Three strictly correlated electrons in a dot of 14 squares

In the continuous plane, the density ρ is constant on unit squares, listed with their lowest corners: A (0,0) 0.15, B (0,1) 0.15, C (1,1) 0.15, D (2,1) 0.2, E (0,2) 0.15, F (1,2) 0.15, G (2,2) 0.2, H (3,2) 0.3, J (1,3) 0.15, K (2,3) 0.2, L (3,3) 0.3, M (2,4) 0.2, P (3,4) 0.3, Q (4,4) 0.4. Pairs at distance d repel with w = 1/d. V is the least mean repulsion of any plan, a joint distribution of the 3 positions with density ρ.

Bounds on V are rounded outwards (lower ones down, upper ones up). Gaps come from the printed numbers.

With ∫rρ = (7.85, 9.15) and ∫r²ρ = 58.10, the mean d² of a pair is at most about (58.10 − 145.35/3) = 9.65, which would need a fixed centre of mass. As w is falling and convex in d², V ≥ 0.965.

A plan on cell centres becomes a continuous one, with the same distances, when all particles slide together across their cells. This one gives V ≤ 1.196:
probability | cells | d² | repulsion, rounded
0.15 | AGP | 8, 25, 5 | 0.3536 + 0.2000 + 0.4472 = 1.0008
0.15 | BKQ | 8, 25, 5 | 0.3536 + 0.2000 + 0.4472 = 1.0008
0.15 | CLM | 8, 10, 2 | 0.3536 + 0.3162 + 0.7071 = 1.3769
0.15 | DJL | 5, 5, 4 | 0.4472 + 0.4472 + 0.5000 = 1.3944
0.05 | DKQ | 4, 13, 5 | 0.5000 + 0.2774 + 0.4472 = 1.2246
0.15 | EHP | 9, 13, 4 | 0.3333 + 0.2774 + 0.5000 = 1.1107
0.15 | FHQ | 4, 13, 5 | 0.5000 + 0.2774 + 0.4472 = 1.2246
0.05 | GMQ | 4, 8, 4 | 0.5000 + 0.3536 + 0.5000 = 1.3536

For a lower bound, take any plan and round each coordinate up or down at random, independently and without bias, to a mesh of spacing h. That adds a variance of h²/6 on average, so if w″ ≤ κ the repulsion rises by at most κh²/6 for each pair and axis, or κh² in all. Lowering 1/d to (3c² − d²)/(2c³) for d < c makes κ = 2/c³. Whatever the plan, each cell's weight goes equally to its corners, giving node occupations m. So for any potential u on the nodes, the rounded plan costs at least the mesh bound, Σmu + min(repulsion − Σu), minimized over all their configurations. For h = 1 and c = 2.6, with an optimal u rounded:
y = 0, x = 0, 1: m = 0.0375, 0.0375; u = 0, 0.065
y = 1, x = 0, 1, 2, 3: m = 0.075, 0.1125, 0.0875, 0.05; u = 0.077, 0.189, 0.258, 0.267
y = 2, x = 0, 1, 2, 3, 4: m = 0.075, 0.15, 0.175, 0.175, 0.075; u = 0.14, 0.304, 0.43, 0.44, 0.339
y = 3, x = 0, 1, 2, 3, 4: m = 0.0375, 0.1125, 0.175, 0.25, 0.15; u = 0.166, 0.338, 0.5, 0.539, 0.44
y = 4, x = 1, 2, 3, 4, 5: m = 0.0375, 0.1375, 0.25, 0.25, 0.1; u = 0.279, 0.435, 0.491, 0.427, 0.256
y = 5, x = 2, 3, 4, 5: m = 0.05, 0.125, 0.175, 0.1; u = 0.288, 0.33, 0.296, 0.178
Rounded down, Σmu is 1.0823 and the minimum is −0.0472, with particles at (2, 2), (2, 4) and (5, 4).

Finer meshes, with upper bounds from sliding plans across cells of side h (the best of which stands for V in gap/V), give
h | nodes | c | mesh bound | κh², rounded up | V ≥ | V ≤ | gap/V | time
1 | 25 | 2.6 | 1.035 | 0.114 | 0.921 | 1.196 | 24% | 0.03 s
1/2 | 77 | 2.3 | 1.089 | 0.042 | 1.047 | 1.138 | 8.1% | 0.1 s
1/3 | 157 | 2.2 | 1.102 | 0.021 | 1.081 | 1.129 | 4.3% | 0.6 s
1/4 | 265 | 2.1 | 1.1108 | 0.0135 | 1.0973 | 1.1260 | 2.5% | 2 s

Averages over the finest plan (uncertified):
one electron in | the others' centre | nearest neighbour
A, around (0.5, 0.5) | (3.0, 3.5) | 3.0
B, around (0.5, 1.5) | (3.3, 3.7) | 2.9
C, around (1.5, 1.5) | (3.4, 4.0) | 2.6
D, around (2.5, 1.5) | (3.0, 3.9) | 2.3
E, around (0.5, 2.5) | (3.3, 3.4) | 2.7
F, around (1.5, 2.5) | (3.5, 3.7) | 2.3
G, around (2.5, 2.5) | (2.2, 3.0) | 2.1
H, around (3.5, 2.5) | (2.1, 3.5) | 2.1
J, around (1.5, 3.5) | (3.2, 2.7) | 2.2
K, around (2.5, 3.5) | (3.1, 2.9) | 2.2
L, around (3.5, 3.5) | (2.1, 2.7) | 2.1
M, around (2.5, 4.5) | (2.7, 2.5) | 2.1
P, around (3.5, 4.5) | (1.9, 2.3) | 2.2
Q, around (4.5, 4.5) | (2.1, 2.5) | 2.3